A lower bound worked in full for 1,3,4-oxadiazole (C₂H₂N₂O), (4e, 4o)

The model geometry is planar C2v, with these bond lengths in Å: C1–N1, C2–N2 1.29; each C–O 1.34; N1–N2 1.35; C1–H1, C2–H2 1.07. Angles: C2–O–C1 102°, H1–C1–O 120°. H is the Coulomb Hamiltonian of 4 electrons in the 4 natural orbitals of a ¹A₁ CASSCF/cc-pVDZ solution, with 16 inner orbitals (9 a₁, 1 b₁, 6 b₂) kept full.

Orbitals (C2v labels; main atomic weights):
1 (b₁): π(C–N, N–N); N 2p 76%, C 2p 19%
2 (a₂): π(C–N); C 2p 61%, N 2p 38%
3 (b₁): π*(C–N, C–O); C 2p 64%, N 2p 23%
4 (a₂): π*(C–N, N–N); N 2p 62%, C 2p 38%

With E_pq = Σ_σ a†_pσ a_qσ, and leaving out the constant energy of the nuclei and inner orbitals, H = Σ h_pq E_pq + ½ Σ (pq|rs)(E_pq E_rs − δ_qr E_ps). The integrals below, rounded to whole millihartrees (mEh), define this finite model, whose lower bounds say nothing about the continuum. Those not related to them by permutation symmetry are zero.
h₁₁ = −1634, h₂₂ = −1420, h₃₃ = −1115, h₄₄ = −1166, h₁₃ = 128, h₂₄ = 109
(11|11) = 440, (22|22) = 376, (33|33) = 388, (44|44) = 440, (11|22) = 377, (11|33) = 366, (11|44) = 427, (22|33) = 373, (22|44) = 386, (33|44) = 384
(12|12) = 101, (13|13) = 75, (14|14) = 87, (23|23) = 77, (24|24) = 95, (34|34) = 115
(11|13) = −72, (11|24) = −80, (12|14) = −59, (12|23) = 26, (12|34) = 101, (13|22) = −9, (13|24) = 80, (13|33) = 3, (13|44) = −61, (14|23) = 44, (14|34) = −51, (22|24) = −10, (23|34) = 40, (24|33) = 6, (24|44) = −64

Enclose its lowest singlet energy E by a trial state and a certificate short enough to check.

Energy bounds are rounded outwards (lower ones down, upper ones up), and floors on eigenvalues and the certificate's constant are rounded down. Gaps come from the printed energies.

The determinant Φ with occupations |2200⟩ has E₀ = 2h₁₁ + 2h₂₂ + (11|11) + (22|22) + 4(11|22) − 2(12|12) = −3986. These orthogonal functions have its spin:
E₃₁E₄₂Φ, with squared norm 4 and coupling to Φ 4(13|24) − 2(14|23) = 232
E₃₂²Φ/2, with coupling to Φ (23|23) = 77, lies −2h₂₂ + 2h₃₃ − (22|22) + (33|33) − 4(11|22) + 4(11|33) + 2(12|12) − 2(13|13) = 630 above it
E₄₁²Φ/2, with coupling to Φ (14|14) = 87
E₄₂²Φ/2, with coupling to Φ (24|24) = 95
E₃₁²Φ/2, with coupling to Φ (13|13) = 75
On Φ and these, H − E₀ has the lower triangle [0; 232, 3776; 77, −290, 630; 87, −290, 0, 984; 95, 118, 115, 101, 800; 75, 118, 101, 115, 0, 1018]. The coefficients 1, −0.07, −0.13, −0.09, −0.07, −0.04 give E ≤ −3986 − 46.6622/1.0511 ≤ −4030.39. Full CI, which is numerically exact, gives E ≤ −4044.703, so the correlation energy E₀ − E is 58.703 mEh.

On 4 electrons, H is a sum over pairs of K = (h + h′)/3 + v, where h and h′ act on the pair's two electrons and v is their repulsion. A singlet has on average 3 singlet and 3 triplet pairs. Each costs at least K's lowest eigenvalue for its spin (the D condition). The normalized pair 11 has 2×(−1634)/3 + 440 = −649.3, and 12 has (−1634 − 1420)/3 + 377 ± 101. Here are K's blocks, as rounded lower triangles, each with a floor on its eigenvalues that was proved by exact elimination.
Singlet 11, 13, 22, 24, 33, 44: [−649.3; −41.5, −475.3; 101.0, 36.8, −570.7; −83.4, 145.0, 37.2, −381.0; 75.0, 64.6, 77.0, 56.6, −355.3; 87.0, −72.1, 95.0, −39.1, 115.0, −337.3] ≥ −746.6
Singlet 12, 14, 23, 34: [−540.0; −102.7, −419.3; 59.7, 181.0, −395.0; 124.0, −69.3, 82.3, −261.3] ≥ −683.3
Triplet 12, 14, 23, 34: [−742.0; 15.3, −593.3; −7.7, 21.0, −549.0; 36.0, 32.7, −2.3, −491.3] ≥ −748.3
Triplet 13, 24: [−625.3; 57.0, −571.0] ≥ −661.4
So E ≥ −3×746.6 − 3×748.3 = −4484.7, a gap of 750% of the correlation energy.

Holes give the Q condition. The full shell has the Fock elements F₁₁ = −1634 + 440 + 2×377 − 101 + 2×366 − 75 + 2×427 − 87 = 883, F₂₂ = −1420 + 376 + 2×377 − 101 + 2×373 − 77 + 2×386 − 95 = 955, F₃₃ = −1115 + 388 + 2×366 − 75 + 2×373 − 77 + 2×384 − 115 = 1252, F₄₄ = −1166 + 440 + 2×427 − 87 + 2×386 − 95 + 2×384 − 115 = 1371, F₁₃ = −56 and F₂₄ = −94, and the energy tr(h + F) = −874. Its 4 holes have −F for h and the same repulsion, and form 3 singlet and 3 triplet pairs.
Singlet 11, 13, 22, 24, 33, 44: [−148.7; −75.4, −270.7; 101.0, 36.8, −260.7; −83.4, 145.0, 30.2, −294.3; 75.0, 30.6, 77.0, 56.6, −446.7; 87.0, −72.1, 95.0, −46.2, 115.0, −474.0] ≥ −603.4
Singlet 12, 14, 23, 34: [−134.7; −107.7, −237.3; 35.7, 181.0, −285.7; 124.0, −93.3, 77.3, −375.3] ≥ −534.6
Triplet 12, 14, 23, 34: [−336.7; 10.3, −411.3; 16.3, 21.0, −439.7; 36.0, 8.7, 2.7, −605.3] ≥ −610.4
Triplet 13, 24: [−420.7; 57.0, −484.3] ≥ −517.8
So E ≥ −874 − 3×603.4 − 3×610.4 = −4515.4, a gap of 802%.

Subtracting squares first does better. Let γ_pq = ⟨E_pq⟩ and Γ_pq,rs = Σ_στ ⟨a†_pσ a†_qτ a_sτ a_rσ⟩ = Γ_qp,sr = Γ_rs,pq in a real state, so that ⟨H⟩ = Σ h_pq γ_pq + ½ Σ (pr|qs) Γ_pq,rs. ‖B‖² is ⟨B†B⟩ summed over any spin components, P†_pq = a†_p↑a†_q↓ + a†_q↑a†_p↓ (one term if p = q), T†_pq creates a normalized triplet pair, and σ_pq = a†_p σ a_q with Pauli's matrices.
s₁ = ‖P†₁₄ − 0.64P†₁₂ − 0.11P†₃₄‖² = 2.8434 − 1.4096γ₁₁ − 0.4096γ₂₂ − 0.0121γ₃₃ − 1.0121γ₄₄ + 0.22γ₁₃ + 1.28γ₂₄ + 0.4096Γ₁₂,₁₂ + 0.4096Γ₁₂,₂₁ + Γ₁₄,₁₄ + Γ₁₄,₄₁ + 0.0121Γ₃₄,₃₄ + 0.0121Γ₃₄,₄₃ − 1.28Γ₁₂,₁₄ + 0.1408Γ₁₂,₃₄ − 1.28Γ₁₂,₄₁ + 0.1408Γ₁₂,₄₃ − 0.22Γ₁₄,₃₄ − 0.22Γ₁₄,₄₃
s₂ = ‖P†₂₂ + 0.88P†₁₁ + 0.2P†₃₃ + 0.2P†₄₄‖² = 1.8544 − 0.7744γ₁₁ − γ₂₂ − 0.04γ₃₃ − 0.04γ₄₄ + 0.3872Γ₁₁,₁₁ + 0.5Γ₂₂,₂₂ + 0.02Γ₃₃,₃₃ + 0.02Γ₄₄,₄₄ + 0.88Γ₁₁,₂₂ + 0.176Γ₁₁,₃₃ + 0.176Γ₁₁,₄₄ + 0.2Γ₂₂,₃₃ + 0.2Γ₂₂,₄₄ + 0.04Γ₃₃,₄₄
s₃ = ‖P†₁₂ + 0.19P†₂₃ + 0.16P†₃₄‖² = 2.1234 − γ₁₁ − 1.0361γ₂₂ − 0.0617γ₃₃ − 0.0256γ₄₄ − 0.38γ₁₃ − 0.0608γ₂₄ + Γ₁₂,₁₂ + Γ₁₂,₂₁ + 0.0361Γ₂₃,₂₃ + 0.0361Γ₂₃,₃₂ + 0.0256Γ₃₄,₃₄ + 0.0256Γ₃₄,₄₃ + 0.38Γ₁₂,₂₃ + 0.38Γ₁₂,₃₂ + 0.32Γ₁₂,₃₄ + 0.32Γ₁₂,₄₃ + 0.0608Γ₂₃,₃₄ + 0.0608Γ₂₃,₄₃
s₄ = ‖P†₁₁ − 0.86P†₁₃ − 0.73P†₂₄ − 0.66P†₂₂‖² = 3.9806 − 1.7396γ₁₁ − 0.9685γ₂₂ − 0.7396γ₃₃ − 0.5329γ₄₄ + 1.72γ₁₃ − 0.9636γ₂₄ + 0.5Γ₁₁,₁₁ + 0.7396Γ₁₃,₁₃ + 0.7396Γ₁₃,₃₁ + 0.2178Γ₂₂,₂₂ + 0.5329Γ₂₄,₂₄ + 0.5329Γ₂₄,₄₂ − 1.72Γ₁₁,₁₃ − 0.66Γ₁₁,₂₂ − 1.46Γ₁₁,₂₄ + 1.1352Γ₁₃,₂₂ + 1.2556Γ₁₃,₂₄ + 1.2556Γ₁₃,₄₂ + 0.9636Γ₂₂,₂₄
s₅ = ‖E₂₄ + 0.47E₁₃ + 0.25E₃₁ + 0.19E₄₂‖² = 0.0625γ₁₁ + 0.0361γ₂₂ + 0.2209γ₃₃ + γ₄₄ + 0.2834Γ₁₃,₃₁ + 1.0361Γ₂₄,₄₂ + 0.235Γ₁₁,₃₃ + 0.6786Γ₁₂,₃₄ + 1.035Γ₁₄,₃₂ + 0.38Γ₂₂,₄₄
s₆ = ‖T†₁₄ + 0.76T†₂₃ + 0.13T†₁₂‖² = 4.7835 − 1.52535γ₁₁ − 0.89175γ₂₂ − 0.8664γ₃₃ − 1.5γ₄₄ + 0.2964γ₁₃ − 0.39γ₂₄ + 0.00845Γ₁₂,₁₂ − 0.00845Γ₁₂,₂₁ + 0.5Γ₁₄,₁₄ − 0.5Γ₁₄,₄₁ + 0.2888Γ₂₃,₂₃ − 0.2888Γ₂₃,₃₂ + 0.13Γ₁₂,₁₄ + 0.0988Γ₁₂,₂₃ − 0.0988Γ₁₂,₃₂ − 0.13Γ₁₂,₄₁ + 0.76Γ₁₄,₂₃ − 0.76Γ₁₄,₃₂
s₇ = ‖E₁₄ − 0.55E₂₁ − 0.45E₃₄ + 0.13E₄₁‖² = 0.3194γ₁₁ + 1.2025γ₄₄ + 0.3025Γ₁₂,₂₁ + 1.0169Γ₁₄,₄₁ + 0.2025Γ₃₄,₄₃ − 1.1Γ₁₁,₂₄ + 0.26Γ₁₁,₄₄ − 0.143Γ₁₂,₄₁ + 0.495Γ₁₃,₂₄ − 0.117Γ₁₃,₄₄ − 0.9Γ₁₄,₄₃
s₈ = ‖σ₁₄ + 0.6σ₂₃ − 0.2σ₃₂ − 0.19σ₄₁‖² = 0.1083γ₁₁ + 0.12γ₂₂ + 1.08γ₃₃ + 3γ₄₄ − 2.0722Γ₁₄,₁₄ − 1.0361Γ₁₄,₄₁ − 0.8Γ₂₃,₂₃ − 0.4Γ₂₃,₃₂ + 1.14Γ₁₁,₄₄ + 1.256Γ₁₂,₃₄ + 0.628Γ₁₂,₄₃ − 2.552Γ₁₃,₂₄ − 1.276Γ₁₃,₄₂ + 0.72Γ₂₂,₃₃
s₉ = ‖E₃₄ + 0.87E₁₄ + 0.78E₂₁ + 0.08E₄₁‖² = 0.6148γ₁₁ + 1.7569γ₄₄ + 0.6084Γ₁₂,₂₁ + 0.7633Γ₁₄,₄₁ + Γ₃₄,₄₃ + 1.3572Γ₁₁,₂₄ + 0.1392Γ₁₁,₄₄ + 0.1248Γ₁₂,₄₁ + 1.56Γ₁₃,₂₄ + 0.16Γ₁₃,₄₄ + 1.74Γ₁₄,₄₃

In ⟨H⟩ − 72.1s₁ − 144s₂ − 78.6s₃ − 49s₄ − 89s₅ − 83s₆ − 47s₇ − 18s₈ − 4s₉, these coefficients change:
constant: −2.8434×72.1 − 1.8544×144 − 2.1234×78.6 − 3.9806×49 − 4.7835×83 ≥ −1231.03
γ₁₁: −1634 + 1.4096×72.1 + 0.7744×144 + 78.6 + 1.7396×49 − 0.0625×89 + 1.52535×83 − 0.3194×47 − 0.1083×18 − 0.6148×4 ≈ −1155.39
γ₂₂: −1420 + 0.4096×72.1 + 144 + 1.0361×78.6 + 0.9685×49 − 0.0361×89 + 0.89175×83 − 0.12×18 ≈ −1048.93
γ₃₃: −1115 + 0.0121×72.1 + 0.04×144 + 0.0617×78.6 + 0.7396×49 − 0.2209×89 + 0.8664×83 − 1.08×18 ≈ −1034.47
γ₄₄: −1166 + 1.0121×72.1 + 0.04×144 + 0.0256×78.6 + 0.5329×49 − 89 + 1.5×83 − 1.2025×47 − 3×18 − 1.7569×4 ≈ −1141.19
γ₁₃: 256 − 0.22×72.1 + 0.38×78.6 − 1.72×49 − 0.2964×83 ≈ 161.12
γ₂₄: 218 − 1.28×72.1 + 0.0608×78.6 + 0.9636×49 + 0.39×83 ≈ 210.08
Γ₁₁,₁₁: 220 − 0.3872×144 − 0.5×49 ≈ 139.74
Γ₁₂,₁₂: 377 − 0.4096×72.1 − 78.6 − 0.00845×83 ≈ 268.17
Γ₁₂,₂₁: 101 − 0.4096×72.1 − 78.6 + 0.00845×83 − 0.3025×47 − 0.6084×4 ≈ −23.08
Γ₁₃,₁₃: 366 − 0.7396×49 ≈ 329.76
Γ₁₃,₃₁: 75 − 0.7396×49 − 0.2834×89 ≈ 13.54
Γ₁₄,₁₄: 427 − 72.1 − 0.5×83 + 2.0722×18 ≈ 350.7
Γ₁₄,₄₁: 87 − 72.1 + 0.5×83 − 1.0169×47 + 1.0361×18 − 0.7633×4 ≈ 24.2
Γ₂₂,₂₂: 188 − 0.5×144 − 0.2178×49 ≈ 105.33
Γ₂₃,₂₃: 373 − 0.0361×78.6 − 0.2888×83 + 0.8×18 ≈ 360.59
Γ₂₃,₃₂: 77 − 0.0361×78.6 + 0.2888×83 + 0.4×18 ≈ 105.33
Γ₂₄,₂₄: 386 − 0.5329×49 ≈ 359.89
Γ₂₄,₄₂: 95 − 0.5329×49 − 1.0361×89 ≈ −23.33
Γ₃₃,₃₃: 194 − 0.02×144 = 191.12
Γ₃₄,₃₄: 384 − 0.0121×72.1 − 0.0256×78.6 ≈ 381.12
Γ₃₄,₄₃: 115 − 0.0121×72.1 − 0.0256×78.6 − 0.2025×47 − 4 ≈ 98.6
Γ₄₄,₄₄: 220 − 0.02×144 = 217.12
Γ₁₁,₁₃: −144 + 1.72×49 = −59.72
Γ₁₁,₂₂: 101 − 0.88×144 + 0.66×49 = 6.62
Γ₁₁,₂₄: −118 + 1.46×49 + 1.1×47 − 1.3572×4 ≈ −0.19
Γ₁₁,₃₃: 75 − 0.176×144 − 0.235×89 ≈ 28.74
Γ₁₁,₄₄: 87 − 0.176×144 − 0.26×47 − 1.14×18 − 0.1392×4 ≈ 28.36
Γ₁₂,₁₄: −160 + 1.28×72.1 − 0.13×83 ≈ −78.5
Γ₁₂,₂₃: 52 − 0.38×78.6 − 0.0988×83 ≈ 13.93
Γ₁₂,₃₂: −18 − 0.38×78.6 + 0.0988×83 ≈ −39.67
Γ₁₂,₃₄: 160 − 0.1408×72.1 − 0.32×78.6 − 0.6786×89 − 1.256×18 ≈ 41.69
Γ₁₂,₄₁: −118 + 1.28×72.1 + 0.13×83 + 0.143×47 − 0.1248×4 ≈ −8.7
Γ₁₂,₄₃: 88 − 0.1408×72.1 − 0.32×78.6 − 0.628×18 ≈ 41.39
Γ₁₃,₂₂: 52 − 1.1352×49 ≈ −3.62
Γ₁₃,₂₄: 202 − 1.2556×49 − 0.495×47 + 2.552×18 − 1.56×4 ≈ 156.91
Γ₁₃,₄₂: 88 − 1.2556×49 + 1.276×18 ≈ 49.44
Γ₁₃,₄₄: −102 + 0.117×47 − 0.16×4 ≈ −97.14
Γ₁₄,₂₃: 202 − 0.76×83 = 138.92
Γ₁₄,₃₂: 160 − 1.035×89 + 0.76×83 ≈ 130.97
Γ₁₄,₃₄: −122 + 0.22×72.1 ≈ −106.14
Γ₁₄,₄₃: −102 + 0.22×72.1 + 0.9×47 − 1.74×4 ≈ −50.8
Γ₂₂,₂₄: −20 − 0.9636×49 ≈ −67.22
Γ₂₂,₃₃: 77 − 0.2×144 − 0.72×18 = 35.24
Γ₂₂,₄₄: 95 − 0.2×144 − 0.38×89 = 32.38
Γ₂₃,₃₄: 80 − 0.0608×78.6 ≈ 75.22
Γ₂₃,₄₃: 12 − 0.0608×78.6 ≈ 7.22
Γ₃₃,₄₄: 115 − 0.04×144 = 109.24
Sharing each, unrounded, among its equal moments gives new integrals, and a new K.
Singlet 11, 13, 22, 24, 33, 44: [−490.78; −4.25, −386.66; 6.62, −2.56, −488.63; −0.13, 103.18, 1.99, −393.48; 28.74, 42.22, 35.24, 56.57, −307.40; 28.36, −68.69, 32.38, −40.99, 109.24, −326.55] ≥ −496.84
Singlet 12, 14, 23, 34: [−489.69; −8.59, −390.63; 13.99, 134.94, −228.54; 41.54, −51.61, 76.23, −245.50] ≥ −496.84
Triplet 12, 14, 23, 34: [−443.53; 0.11, −439.03; −0.05, 3.98, −439.21; 0.15, −0.82, −1.01, −442.70] ≥ −443.58
Triplet 13, 24: [−413.73; 53.73, −346.83] ≥ −443.58
So E ≥ −1231.03 − 3×496.84 − 3×443.58 = −4052.29, a gap of 13%, and with the short trial state −4052.29 ≤ E ≤ −4030.39.

What each square buys, with the weights optimized afresh each time:
square | E ≥ with those up to it | E ≥ with all but it
s₁ | −4366 | −4173.2
s₂ | −4257 | −4268
s₃ | −4196.2 | −4184.3
s₄ | −4135.3 | −4139.8
s₅ | −4109.1 | −4107.2
s₆ | −4086.7 | −4077.7
s₇ | −4067.3 | −4085.9
s₈ | −4052.3 | −4067.3
s₉ | −4051.5 | −4052.3

A semidefinite program over all squares of aa, a†a† and a†a (DQG) certifies −4047.89 (a gap of 5.4%, in 0.03 s). Adding T1 and T2′, the sums of two squares of cubic operators whose three-electron terms cancel, gives −4044.706 (a gap of 0.0051%, in 0.08 s).